Cutting a C₁₂H₁₀ hydrocarbon with one pentagon and one hexagon into fragments: lower bounds in the Hubbard model

The molecule is C₁₂H₁₀, with the SMILES C=Cc1ccc2c(c1)C=CC2=C. Its 12 carbons, numbered in that order, have one π orbital each, and the 13 bonds are 1–2–…–8, 9–10–11–12, 3–8, 6–11 and 7–9. The Hamiltonian is H = −t Σ hᵢⱼ + U Σ nᵢ↑nᵢ↓, where hᵢⱼ = Σσ (c†ᵢσ cⱼσ + h.c.) hops along a bond. Here t = 1 and U = 4, so energies are in units of t.

We bound E₀, the lowest energy of this finite lattice model with 12 π electrons, using interacting pieces of at most six atoms.

Bounds are rounded outwards (lower ones down, upper ones up), unless marked “about”. Gaps and percentages come from the printed numbers.

From above, the best determinant found, which breaks spin symmetry with |n↑ − n↓| up to 0.87, gives −5.696 and a Lanczos vector of spin 0 over 853,776 determinants gives E₀ ≤ −7.294, with a hopping energy of −12.4. For a lower bound, put xᵢ = nᵢ − 1 and qᵢ = xᵢ²/2. Since Σxᵢ = 0, the on-site terms equal 4Σqᵢ, and any multiple μΣxᵢ can be subtracted. If H is cut into pieces, E₀ is at least the sum of their lowest eigenvalues, each taken over all electron numbers N and spins S (Anderson's bound).

Start with the pentagons and hexagons with linking pieces. A linking piece is a bond that those rings miss, with its neighbours if that makes at most six. Each term is shared equally among those of the four pieces that contain it. Here μ = 0.

piece | how many | N, S | energy ≥
−(h₁₂ + h₂₃) − (1/2)(h₃₄ + h₃₈) + 4(q₁ + q₂) + 2(q₃ + q₄ + q₈) | 1 | 5, 1/2 | −1.857
−(1/2)(h₃₄ + h₃₈ + h₆₇) − (h₄₅ + h₅₆ + h₇₈) + 2(q₃ + q₄ + q₇ + q₈) + 4q₅ + (4/3)q₆ | 1 | 6, 0 | −3.517
−(1/2)(h₆₇ + h₆,₁₁ + h₁₀,₁₁) − (h₇₉ + h₉,₁₀) + (4/3)q₆ + 2(q₇ + q₁₀ + q₁₁) + 4q₉ | 1 | 5, 1/2 | −2.244
−(1/2)(h₆,₁₁ + h₁₀,₁₁) − h₁₁,₁₂ + (4/3)q₆ + 2(q₁₀ + q₁₁) + 4q₁₂ | 1 | 4, 1 | −1.287

So E₀ ≥ −1.857 − 3.517 − 2.244 − 1.287 = −8.905. The pieces' ground states disagree: ⟨h₆,₁₁⟩ is 0.71 in {6, 10, 11, 12} but 1.44 in {6, 7, 9, 10, 11} (the trial state has 0.58), and ⟨q₈⟩ is 0.050 in {1, 2, 3, 4, 8} but 0.158 in {3, 4, 5, 6, 7, 8} (the trial state has 0.112). Moving a little of a term to the piece where it contributes the higher energy raises the sum.

The next table tunes the shares, then adds a free-electron piece that spans the whole graph (its minimum is −Σ|one-electron levels|), and then lets overlapping pieces trade terms Sᵢ·Sⱼ, xᵢxⱼ and longer hops that cancel in the sum. Each entry has its own tuned μ. A piece that lies inside a larger one is dropped.

pieces | how many | atoms in each | equal | tuned | free piece | trades | gap/hopping energy | seconds
bonds | 13 | 2 | −16.76 | −16.64 | −12.59 | −12.59 | 43% | 0.7
stars (an atom and its neighbours) | 10 | 3–4 | −9.99 | −8.64 | −8.64 | −8.60 | 11% | 1.4
connected triples | 18 | 3 | −11.22 | −10.05 | −9.88 | −9.74 | 20% | 3.3
pentagons and hexagons with linking pieces | 4 | 4–6 | −8.91 | −8.34 | −8.34 | −8.22 | 7.5% | 4.0
connected sets of four | 28 | 4 | −11.00 | −8.54 | −8.54 | −8.16 | 7.0% | 12
bonds with all their neighbours | 11 | 4–6 | −9.83 | −8.26 | −8.26 | −7.86 | 4.6% | 15

For the bonds with all their neighbours, the three steps remove 62%, 0% and 16% of the equal shares' gap. The connected sets of four end above the pentagons and hexagons with linking pieces, although the latter have up to six atoms. Without the free piece, the tuned bonds do worse than simply dropping U, which gives about −15.76.

Here is a whole certificate on the bonds with all their neighbours, with the shares from the column “tuned” rounded. Here μ = 0. Two pieces are left with no terms. A piece's slack is its mean in the trial state less its bound.

piece | copies | N, S | energy ≥ | slack
−h₁₂ − 0.7h₂₃ − 0.2(h₃₄ + h₃₈) + 4(q₁ + q₂) + 1.3q₃ + 0.3q₈ | 1 | 5, 1/2 | −1.347 | 0.056
−0.2h₂₃ − 0.7h₃₄ − 0.4(h₃₈ + h₄₅) + 2.1q₃ + 2.8q₄ + 0.3q₅ + 0.6q₈ | 1 | 5, 1/2 | −1.115 | 0.150
−0.1(h₂₃ + h₃₄ + h₇₈) − 0.2h₃₈ + 0.6q₃ + 0.1q₄ + 0.7q₈ | 1 | 5, 1/2 | −0.358 | 0.058
−0.1(h₄₅ + h₅₆) + 0.4(q₄ + q₅) + 0.1q₆ | 1 | 3, 1/2 | −0.148 | 0.042
−0.2h₃₈ − 0.3(h₆₇ + h₇₉) − 0.5h₇₈ + 0.1q₆ + 1.6q₇ + 1.8q₈ + 0.2q₉ | 1 | 5, 1/2 | −0.898 | 0.149
−0.5h₄₅ − 0.8h₅₆ − 0.3(h₆₇ + h₆,₁₁) + 0.7q₄ + 3.3q₅ + 2.9q₆ + 0.1q₁₁ | 1 | 5, 1/2 | −1.168 | 0.188
−0.1(h₅₆ + h₆₇ + h₁₀,₁₁) − 0.3h₆,₁₁ − 0.2h₁₁,₁₂ + 1.1q₆ + 0.9q₁₁ + q₁₂ | 1 | tie, 5 to 7 electrons | −0.459 | 0.090
−0.3h₆₇ − 0.4h₇₈ − 0.7h₇₉ − 0.5h₉,₁₀ − 0.1q₆ + 2.4q₇ + 0.6(q₈ + q₁₀) + 3.3q₉ | 1 | 4, 0 or 6, 0 | −1.207 | 0.184
−0.4h₆,₁₁ − 0.5h₉,₁₀ − 0.9h₁₀,₁₁ − 0.8h₁₁,₁₂ − 0.1q₆ + 0.5q₉ + 3.4q₁₀ + 3(q₁₁ + q₁₂) | 1 | 4, 0 or 6, 0 | −1.634 | 0.121

So E₀ ≥ −1.347 − 1.115 − 0.358 − 0.148 − 0.898 − 1.168 − 0.459 − 1.207 − 1.634 = −8.334. The slacks add up to 1.038, which is this certificate's gap up to rounding, and 18% of that lies in the piece on {4, 5, 6, 7, 11}. The best entry in the table of all the cuts gives −7.86 ≤ E₀ ≤ −7.294.